Sums of squares for the XZ chain in a field

Each site n ∈ ℤ has a spin ½, with Pauli matrices Xₙ, Yₙ, Zₙ, and

H = Σₙ [−XₙXₙ₊₁ − 0.25 ZₙZₙ₊₁ − Zₙ].

Bound the ground-state energy per site, e, by writing H as a constant plus squares.

Bounds are rounded outwards (lower ones down, upper ones up), but values after ≈ are rounded to the nearest. Gaps come from the printed numbers, unless stated otherwise.

Term by term, e ≥ −2.25. Anticommuting terms do better: (−X₁X₂ − Z₁)² = 2, which leaves −0.25Z₁Z₂, so e ≥ −√2 − 0.25 ≥ −1.665.

A square A†A has a nonnegative mean, and a Pauli string's lies in [−1, 1]. Write ≃ for equality once summed over translates.
A = 3X₁X₂ − 5X₂X₃ − 4Y₂Y₃ has A†A = 50 − 40Z₂Z₃ − 30X₁X₃ ≃ 50 − 40Z₁Z₂ − 30X₁X₃.
B = 8 − 6Z₂ − 3X₁X₂ − 3X₂X₃ has B†B = 118 − 96Z₂ − 48X₁X₂ − 48X₂X₃ + 18X₁X₃ ≃ 118 − 96Z₁ − 96X₁X₂ + 18X₁X₃.
The summand of H is then ≃ (1/160) A†A + (1/96) B†B − 37/24, so e ≥ −37/24 ≈ −1.5417.

A better choice:
C = 12 − 12Z₂ + 5iX₁Y₂ − 5X₂X₃ has C†C = 338 − 288Z₂ − 120X₁X₂ − 120X₂X₃ + 50X₁Z₂X₃ ≃ 338 − 288Z₁ − 240X₁X₂ + 50X₁Z₂X₃.
D = 8 − 5Z₄ − 2iX₁Y₂ − 4iX₂Y₃ + 4iY₂X₃ − 4X₃X₄ − 2X₄X₅ − 2Z₄Z₅ + iY₁X₃ has D†D = 150 − 80Z₄ + 20Z₅ + 8Y₁Y₂ − 32Z₂Z₃ − 64X₃X₄ − 32X₄X₅ − 8Y₄Y₅ − 32Z₄Z₅ − 16X₁X₃ + 16X₃X₅ − 32X₂Z₃X₄ ≃ 150 − 60Z₁ − 96X₁X₂ − 64Z₁Z₂ − 32X₁Z₂X₃.
The summand of H is then ≃ (1/384) C†C + (1/256) D†D − 563/384 − (1/64) Z₁ − (1/192) X₁Z₂X₃, so e ≥ −563/384 − 1/64 − 1/192 = −571/384 ≈ −1.4870.

Matrix-product states of bond dimension χ give e ≤ −1.4546 (χ = 2) and −1.4553 (χ = 4 to 32). From its unrounded means, the best has ⟨C†C⟩ = 1.07 and ⟨D†D⟩ = 5.45. With their weights these contribute 0.0028 + 0.0213 = 0.0241 to its excess of about 0.0317 over −571/384, and the leftover strings the rest. The best product state found has −1.3333, which puts the correlation energy at about 0.1220. Gaps to −1.4553 below are fractions of that.

A semidefinite program finds the best squares built from all strings, of limited length, in a window of sites, with leftover terms of H bounded by their size:

most factors | most sites spanned | window | strings | e ≥ | gap | time
1 | 1 | 4 | 13 | −1.582 | 104% | 0.02 s
1 | 1 | 12 | 37 | −1.561 | 87% | 0.03 s
2 | 2 | 4 | 40 | −1.482 | 22% | 0.03 s
2 | 2 | 10 | 112 | −1.4577 | 2.0% | 0.1 s
2 | 3 | 6 | 100 | −1.4624 | 5.8% | 0.1 s
3 | 3 | 4 | 112 | −1.482 | 22% | 0.06 s
3 | 3 | 6 | 208 | −1.4624 | 5.8% | 0.5 s
2 | 3 | 10 | 184 | −1.4566 | 1.1% | 0.5 s
3 | 3 | 8 | 304 | −1.4577 | 2.0% | 4 s
3 | 4 | 6 | 397 | −1.4624 | 5.8% | 3 s

So −1.4566 ≤ e ≤ −1.4553. The lower bound comes from the row (2, 3, 10), by a separate certificate that is not printed. The row (2, 3, 10) falls from −1.4566 to −1.4572 when the squares may not use Yₙ anywhere, −1.4571 without Xₙ, −1.4567 without XₙXₙ₊₁ and −1.4567 without XₙXₙ₊₂. Dropping the identity, YₙYₙ₊₁, XₙZₙ₊₁ or ZₙXₙ₊₁ alone widens its unrounded gap by under 5%. Other strings, which it uses no more than these, were not tested.

uncertified mean | best row's optimum | trial state
XₙXₙ₊₁ | 0.435 | 0.424
ZₙZₙ₊₁ | 0.806 | 0.816
Zₙ | 0.820 | 0.828
XₙZₙ₊₁Xₙ₊₂ | 0.077 | 0.062